Spectral gap of a quantum graph with eleven vertices and twelve wires

The wires are AB, BC, BD, CE, CF, CG, DF, DH, EG, EI, FJ, GK of length 1. The Hamiltonian is −d²/dx², with ψ continuous and outgoing slopes that add up to zero at each vertex, so λ₁ = 0. Bound the gap λ₂. How far does it fall when a wire is cut at its midpoint?

Bounds are rounded outwards (lower ones down, upper ones up). Percentages and ratios come from the printed bounds.

Cutting AB, DH, EI, FJ or GK disconnects the graph, so rearrangement compares it only with an interval of the same length 12 (Nicaise): λ₂ ≥ π²/144 ≥ 0.0685.

From above, take ψ linear on each wire, with A = −6, B = −5, C = 2, D = −8, E = 8, F = −5, G = 8, H = −10, I = 10, J = −6, K = 10.

wire | ℓ | ∫ψ′² | ∫ψ | ∫ψ²
AB | 1 | 1 | −11/2 | 91/3
BC | 1 | 49 | −3/2 | 19/3
BD | 1 | 9 | −13/2 | 43
CE | 1 | 36 | 5 | 28
CF | 1 | 49 | −3/2 | 19/3
CG | 1 | 36 | 5 | 28
DF | 1 | 9 | −13/2 | 43
DH | 1 | 4 | −9 | 244/3
EG | 1 | 0 | 8 | 64
EI | 1 | 4 | 9 | 244/3
FJ | 1 | 1 | −11/2 | 91/3
GK | 1 | 4 | 9 | 244/3
all | 12 | 202 | 0 | 1570/3

Its mean is zero, so λ₂ ≤ 202/(1570/3) = 303/785 ≤ 0.3860.

On all such functions, ∫ψ′² − 0.36∫ψ² has the diagonal (0.88, 2.64, 3.52, 2.64, 2.64, 2.64, 2.64, 0.88, 0.88, 0.88, 0.88) and the off-diagonals −1.06 for ℓ = 1. Of its pivots 0.880, 1.36, 2.70, 1.56, 2.16, 0.768, −0.847, 3.36, 0.412, 0.690, 0.121, one is negative, so these functions' gap exceeds 0.36. The rest of a general ψ vanishes at the vertices, adds its energy without a cross term, and costs at least π². By Cauchy–Schwarz, 1/λ₂ ≤ 1/0.36 + 1/π², so λ₂ ≥ 0.3473. Dividing the wires into equal elements, the same two arguments give:

length | nodes | lower | upper | width/upper | time
1 | 11 | 0.371 | 0.386 | 3.9% | 2 ms
1/2 | 23 | 0.3730 | 0.3767 | 0.98% | 2 ms
1/4 | 47 | 0.37356 | 0.37446 | 0.24% | 4 ms
1/8 | 95 | 0.37368 | 0.37391 | 0.062% | 9 ms

On a wire of length ℓ, a solution of energy k² is fixed by its end values, which allows an exact count. The number of levels below k² is Σ⌊kℓ/π⌋ plus the number of negative Gaussian pivots of the vertex matrix with diagonal Σ cot kℓ and off-diagonals −1/sin kℓ.

Here every kℓ is below π, so only the pivots count.

k | pivots, A to K | count
0.61133 | 1.43, 2.15, 4.30, 2.41, 3.44, 0.890, −3.95, 3.33, 0.587, 1.05, 2.6×10⁻⁶ | 1
0.61134 | 1.43, 2.15, 4.30, 2.41, 3.44, 0.890, −3.95, 3.33, 0.587, 1.05, −0.00011 | 2

The count alone gives 0.373724 ≤ λ₂ ≤ 0.373737, and its lower bound is 5.5 times the first one.

A cut only removes a constraint, so it cannot raise λ₂. The same count is repeated for each wire that lies on a loop.

cut | trial ψ at its vertices | new λ₂ ≥ | new λ₂ ≤ | change of midpoint
BC | −5, 2 | 0.16142 | 0.16143 | −57%
CF | 2, −5 | 0.16142 | 0.16143 | −57%
CE | 2, 8 | 0.21681 | 0.21682 | −42%
CG | 2, 8 | 0.21681 | 0.21682 | −42%
BD | −5, −8 | 0.24005 | 0.24006 | −36%
DF | −8, −5 | 0.24005 | 0.24006 | −36%
EG | 8, 8 | 0.37372 | 0.37373 | unresolved

Among these, the largest fall is 57%, for BC or CF.